Two qubits, and one mode with transverse coupling

With Pauli matrices X, Y, Z and an untruncated oscillator a, in units of a's quantum,
H = 0.5Z₁ + Z₂ + a†a + (X₁ + X₂)(a + a†).
Bound the ground energy E from below, by sums of squares and by constraints on the ground state's moments.

Bounds are rounded outwards (lower ones down, upper ones up). Gaps and percentages come from the printed numbers, unless stated otherwise.

H is real and commutes with Z₁Z₂(−1)^(a†a). A Ritz state with up to 20 quanta gives E ≤ −4.16624468, which is S ≈ 2.67 below the uncoupled level at −1.500. Dropping the square A†A with A = X₁ + X₂ + a leaves −2 + 0.5Z₁ + Z₂ − 2X₁X₂, so E ≥ −4.5000, a gap of 0.13 S.

Any other squares A†A may be dropped too, if what remains acts on the qubits alone. Letting A combine a, a† and qubit operators of the same symmetry gives −4.2196, closing 84% of that gap. Further terms in A, the best pair first, with the runners-up in brackets:
X₁X₂a and X₁X₂a†: −4.1752, 97% closed (in their place, the pair with Z₁Z₂a would reach about −4.1961 and that with Y₁Y₂a −4.1972).
Z₂a and Z₂a†: −4.1741, 98% closed (in their place, the pair with iX₁Y₂a would reach about −4.1741 and that with Z₁a −4.1741).
Z₁a and Z₁a†: −4.1729, 98% closed (in their place, the pair with iY₁X₂a would reach about −4.1729 and that with Y₁Y₂a −4.1734).

Pruned and rounded, such a certificate is H = R + Σ Qᵢⱼvᵢ†vⱼ, with Q positive semidefinite and given by its lower triangle:
v = (X₁, X₂, X₁Z₂, Z₁X₂, a, a†, X₁X₂a, X₁X₂a†),
Q = [1.344; 0.675, 1.324; 0.373, 0.179, 0.104; 0.077, 0.183, 0.02, 0.026; 0.5, 0.5, 0.137, 0.065, 0.25; −0.5, −0.5, −0.137, −0.065, −0.249, 0.25; 0.5, 0.5, 0.137, 0.065, 0.249, −0.249, 0.25; 0.5, 0.5, 0.137, 0.065, 0.249, −0.249, 0.249, 0.25].
Expanding reproduces H's terms with oscillators, here up to adjoints:
X₁a: 0.5 − 0.5 + 0.5 + 0.5 = 1
X₂a: 0.5 + 0.5 + 0.5 − 0.5 = 1
a†a: 0.25 + 0.25 + 0.25 + 0.25 = 1
iY₁a: 0.065 − 0.065 = 0
iY₂a: 0.137 − 0.137 = 0
X₁Z₂a: 0.137 − 0.137 = 0
Z₁X₂a: 0.065 − 0.065 = 0
a²: −0.249 + 0.249 = 0
X₁X₂a²: 0.249 − 0.249 = 0
X₁X₂a†a: 2·0.249 − 2·0.249 = 0
What remains is R = −3.298 + 0.134Z₁ + 0.254Z₂ − 0.852X₁X₂ − 0.04Y₁Y₂, whose lowest eigenvalue gives E ≥ −4.199. This short version closes 90% of the first gap.

Allowing every A that is linear in the oscillator is the same as minimizing ⟨H⟩ over moments of degree 2 with all ⟨A†A⟩ ≥ 0, and gives −4.1725. An eigenstate also has ⟨[H, O]⟩ = 0, which that optimum violates. Of the most violated cases, these four gain most, with shares from unrounded bounds:
[H, X₁Z₂a] = −Z₂ − iX₁Y₂ − X₁Z₂a + iY₁Z₂a − 2i(X₁Y₂a² + X₁Y₂a†a) has the mean −0.25. Imposed alone, it closes 31% of what is left.
[H, Z₁X₂a] = −Z₁ − iY₁X₂ − Z₁X₂a + 2iZ₁Y₂a − 2i(Y₁X₂a² + Y₁X₂a†a) has the mean −0.25. Imposed alone, it closes 25% of what is left.
[H, X₁X₂a²] = −2(X₁a + X₂a) − 2X₁X₂a² + 2iX₁Y₂a² + iY₁X₂a² has the mean 0.23. Imposed alone, it closes 12% of what is left.
[H, iY₂a] = −Z₂ − iX₁Y₂ + 2X₂a − iY₂a − 2(Z₂a² + Z₂a†a) has the mean 0.25. Imposed alone, it closes 4.9% of what is left.
A ground state has ⟨O†[H, O]⟩ ≥ 0 as well, since O cannot lower its energy. One case limits the fourth moment:
O = a²: ⟨2(X₁a†²a + X₂a†²a) + 2a†²a²⟩ ≤ 0.

In the table O runs over the products whose commutator fits the degree, and ⟨Oᵢ†[H, Oⱼ]⟩ is a positive matrix.
constraints | moments | lower bound | gap/S | time
degree 2: squares | 27 | −4.1725 | 0.0023 | 10 ms
and [H, O] | 27 | −4.1674 | 4.3e-4 | 10 ms
and O†[H, O] | 27 | −4.16700 | 2.8e-4 | 30 ms
degree 4: squares alone | 65 | −4.1725 | 0.0023 | 40 ms
and O†[H, O] for O = a² | 65 | −4.1692 | 0.0011 | 20 ms
and [H, O] | 65 | −4.16675 | 1.9e-4 | 20 ms
and O†[H, O] | 65 | −4.16624514* | 1.7e-7 | 0.2 s
*Proved, but the solver was too inaccurate to tell whether these constraints give more.
Squares of degree 4 alone gain nothing, as their quartic terms cannot cancel. The solver's residuals are bounded with the ground state's ‖aᵏψ‖ ≤ 2ᵏ, which follows from taking those powers for O. Maximizing ⟨H⟩ under the last row's constraints gives E ≤ −4.16589 with no trial state.

With ⟨H⟩ held below the Ritz bound, the sixth row encloses these moments of the equal mixture of ground states:
moment | first row's optimum (uncertified) | proved
⟨Z₁⟩ | −0.156 | [−0.141, −0.136]
⟨Z₂⟩ | −0.266 | [−0.266, −0.262]
⟨X₁a⟩ | −1.928 | [−1.935, −1.926]
⟨X₂a⟩ | −1.883 | [−1.888, −1.879]
⟨a²⟩ | 3.811 | [3.80, 3.83]
⟨a†a⟩ | 3.793 | [3.78, 3.82]